A local average in the hard-core lattice gas on a three-dimensional net with coordination 2 and 6

The infinite net has sites A, B and C in each cell (x,y,z). The bonds are A–A(1,0,0), A–B, A–C, A–C(0,−1,0), A–C(0,0,−1), B–C, C–C(1,0,0) and their translates, where a bare letter means cell 0. Each site holds n = 0 or 1 particles. The Boltzmann weight has a factor (1 − nᵢnⱼ) for each bond and (2/3)^nᵢ for each site. Bound ⟨nᵢ⟩ on site A, averaged over the lattice's symmetries, in any periodic Gibbs state.

Bounds are rounded outwards (lower ones down, upper ones up), and the gaps between them come from the printed numbers.

Averaging over lattice symmetries keeps a state Gibbs. In a Gibbs state any finite set of free sites has Boltzmann probabilities given its boundary (the Dobrushin–Lanford–Ruelle equations), but the boundary's distribution is unknown. So any quantity's average lies between its least and greatest conditional mean, and terms that average to zero by symmetry may be added to it first. The tables give these conditional means, with one boundary state for each distinct row of means, and in each ⟨X⟩ is the wanted average. Boundary states that break an exclusion, or leave the free sites no allowed state, cannot occur and are left out.

Let site 0 = A be free, with the boundary 1 = A(1,0,0), 2 = A(−1,0,0), 3 = B, 4 = C, 5 = C(0,−1,0), 6 = C(0,0,−1). Take X = n₀ and Y = (n₁ + n₂)/2. By symmetry ⟨X⟩ = ⟨Y⟩.
boundary | odds 0:1 | X | Y | X − (X − Y) | X − (2/7)(X − Y)
000000 | 3:2 | 2/5 | 0 | 0 | 2/7
000001 | 1:0 | 0 | 0 | 0 | 0
010000 | 1:0 | 0 | 1/2 | 0.500 | 0.143
110000 | 1:0 | 0 | 1 | 1.000 | 2/7
X − (X − Y) is least at 000000 and 000001, so ⟨X⟩ ≥ 0. X − (2/7)(X − Y) is greatest at 000000 and 110000, so ⟨X⟩ ≤ 2/7.

Let sites 0 = A and 1 = B be free, with the boundary 2 = A(1,0,0), 3 = A(−1,0,0), 4 = C, 5 = C(0,−1,0), 6 = C(0,0,−1). Take X = n₀ and Y = (n₂ + n₃ + n₄ + n₅ + n₆)/5. By symmetry ⟨X⟩ = ⟨Y⟩.
boundary | odds 00:01:10 | X | Y | X − (7/12)(X − Y) | X − (2/9)(X − Y)
00000 | 3:2:2 | 2/7 | 0 | 0.119 | 2/9
00001 | 3:2:0 | 0 | 1/5 | 7/60 | 0.044
00011 | 3:2:0 | 0 | 2/5 | 0.233 | 0.089
00111 | 1:0:0 | 0 | 3/5 | 0.350 | 0.133
01111 | 1:0:0 | 0 | 4/5 | 0.467 | 0.178
11111 | 1:0:0 | 0 | 1 | 0.583 | 2/9
X − (7/12)(X − Y) is least at 00001, so ⟨X⟩ ≥ 7/60. X − (2/9)(X − Y) is greatest at 00000 and 11111, so ⟨X⟩ ≤ 2/9.

Using every such identity gives a linear program for the boundary states' probabilities. Each row below adds one set of free sites, which replaces any that it contains. Gaps are relative to |⟨nᵢ⟩|, which is 0.146 at the last row's midpoint.
region added | unknowns | ⟨nᵢ⟩ ≥ | ⟨nᵢ⟩ ≤ | gap | time
each single site | 29 | 0.089 | 0.223 | 92% | 0.02 s
A, B | 18 | 0.117 | 0.223 | 73% | 0.01 s
A, C | 86 | 0.117 | 0.192 | 51% | 0.03 s
A, A(1,0,0) | 186 | 0.117 | 0.170 | 36% | 0.05 s
A, B, C | 134 | 0.117 | 0.170 | 36% | 0.03 s
A, B, A(1,0,0) | 154 | 0.117 | 0.165 | 33% | 0.05 s
A, B, A(1,0,0), B(1,0,0) | 72 | 0.117 | 0.165 | 33% | 0.03 s
A, B, C, A(1,0,0), B(1,0,0) | 252 | 0.124 | 0.165 | 28% | 0.1 s
B(0,−1,0), C(0,−1,0), A, B, A(1,0,0), B(1,0,0) | 684 | 0.133 | 0.158 | 17% | 1 s
A, B, A(1,0,0), B(1,0,0), C(1,0,0), A(2,0,0), B(2,0,0) | 918 | 0.134 | 0.158 | 16% | 2 s

In row 9, the range is [0.000, 0.286] from one region and its own symmetries alone, [0.120, 0.175] with identities between single sites and [0.131, 0.159] with those between pairs. The largest shifts, in total variation, that each neighbour alone can cause in a site's distribution sum to as much as 6×2/5 = 2.40, so Dobrushin's criterion does not apply. With the weight (2/3)^(nᵢ) changed to w^(nᵢ), row 9 gives [0.108, 0.120] at w = 1/3, [0.123, 0.142] at w = 1/2, [0.138, 0.168] at w = 4/5 and [0.141, 0.172] at w = 7/8.